How much charge puts BHe⁶⁺'s 2pπ level at −50/9?

An electron in ℝ³ has H = −½Δ − λ(5/r_A + 2/r_B) in atomic units, with A and B fixed 0.3 apart. 2pπ is the lowest level with axial angular momentum 1. We enclose the coupling λ at which its energy is −50/9.

Bounds are rounded outwards (lower ones down, upper ones up), and the denominator ⟨P·WP⟩ is rounded down. Gaps come from the printed bounds.

Put ξ = (r_A+r_B)/0.3, η = (r_B−r_A)/0.3 and ψ = (x+iy)e^(−0.5ξ)P(ξ,η), with AB along z. Times 2r_Ar_B, the equation becomes LP = λWP, with W = 2.1ξ + 0.9η ≥ 1.2 and
LP = −(ξ²−1)(P_ξξ − P_ξ) − 4ξ(P_ξ − 0.5P) − (1−η²)(P_ηη − 0.25P) + 4ηP_η.
L is symmetric for the weight [(ξ²−1)(1−η²)]e^(−ξ), under which ξ and η are independent, with ⟨ξ⟩ = 7/2, ⟨ξ²⟩ = 15, ⟨ξ³⟩ = 155/2, ⟨ξ⁴⟩ = 473, ⟨η²⟩ = 1/5, ⟨η⁴⟩ = 3/35, ⟨η⁶⟩ = 1/21 and ⟨η⁸⟩ = 1/33.

λ is the lowest eigenvalue of this problem, and Temple's bound needs a floor ρ under the second. The values of 1/λ are the eigenvalues of the attraction relative to −½Δ + 50/9. For one charge Z they are (3/10)Z times 1/2 (once), 1/3, 1/4, …, from hydrogen's levels at m = 1. By Weyl's inequality, the sum's second is at most A's second plus B's first. So 1/λ₂ ≤ (3/2)(1/3) + (3/5)(1/2), and ρ = 5/4 will do. Adding the two top ones already gives λ ≥ 20/21.

L acts as
L(1) = 0.25 + 2ξ − 0.25η²,
L(η) = 4.25η + 2ξη − 0.25η³,
L(η²) = −2 + 10.25η² + 2ξη² − 0.25η⁴,
L(ξ) = −1 − 3.75ξ + 3ξ² − 0.25ξη²,
so P = 100 + ξ + 22η + 4η² has LP = 16 + 196.25ξ + 93.5η + 3ξ² + 44ξη + 16η² + 7.75ξη² − 5.5η³ − η⁴ and WP = 210ξ + 90η + 2.1ξ² + 47.1ξη + 19.8η² + 8.4ξη² + 3.6η³.
Then ⟨P·LP⟩/⟨P·WP⟩ ≈ 80599.35/82744.00, the mean, is between 0.97408 and 0.97409, so λ ≤ 0.97409. The residual f = LP − 0.97WP is
16 − 7.45ξ + 6.2η + 0.963ξ² − 1.687ξη − 3.206η² − 0.398ξη² − 8.992η³ − η⁴.
Averaged over η, f² is about 235.94 − 231.44ξ + 86.687ξ² − 14.502ξ³ + 0.92737ξ⁴, and its exact coefficients give ⟨f²⟩ ≤ 41.0. The variance is at most ⟨f²/W⟩/⟨P·WP⟩, and W ≥ 1.2 puts that under 41.0/(1.2×82744.00) ≤ 0.000413. Temple's bound, mean − variance/(ρ − mean), is λ ≥ 0.97408 − 0.000413/(5/4 − 0.97409) ≥ 0.9725.

Goerisch's device recovers what W ≥ 1.2 wastes: for any polynomial w, ⟨f²/W⟩ ≤ 2⟨fw⟩ − ⟨Ww²⟩ + ⟨(f−Ww)²⟩/1.2. From 34.2 at w = 0, the best w of degrees (0,1) in ξ and η gives 19.8 (λ ≥ 0.97321), (1,2) gives 12.6 (λ ≥ 0.97352), (1,4) gives 12.1 (λ ≥ 0.97354), (2,6) gives 6.98 (λ ≥ 0.97377) and (4,8) gives 4.81 (λ ≥ 0.97386).

At w = 0, dropping any term but the 100 from 100 + ξ + 22η + 4η² leaves [0.912, 0.980] without 22η, [0.9693, 0.9742] without 4η² and [0.9722, 0.9743] without ξ.

Lehmann's method maximizes Temple's bound over all P of given degrees in ξ and η, still with ρ = 5/4. The small w has the same degrees as P, and the large w, which the gap refers to, one more in ξ and two more in η. Each row raises whichever degree turns out to help more.
degrees | λ ≥ (small w) | λ ≥ (large w) | λ ≤ | gap/λ | time
(0,0) | 0.911 | 0.962 | 0.980 | 1.8% | 2 ms
(0,1) | 0.9690 | 0.9726 | 0.9744 | 0.18% | 3 ms
(0,2) | 0.97231 | 0.97342 | 0.97422 | 0.082% | 6 ms
(1,2) | 0.97361 | 0.97385 | 0.97407 | 0.023% | 10 ms
(2,2) | 0.973888 | 0.973974 | 0.974047 | 0.0075% | 30 ms
(3,2) | 0.973966 | 0.974012 | 0.974044 | 0.0033% | 40 ms
(4,2) | 0.973991 | 0.974025 | 0.974043 | 0.0018% | 70 ms
(4,3) | 0.9740257 | 0.9740326 | 0.9740419 | 0.00095% | 0.1 s
(5,3) | 0.9740349 | 0.9740377 | 0.9740417 | 0.00041% | 0.2 s

By scaling, charges 5 and 2 at the distance 0.3λ have the energy (−50/9)/λ². By the virial theorem, distance times energy falls as they part, so BHe⁶⁺ at 0.3 has 2pπ below (−50/9)/0.974042 ≤ −5.703.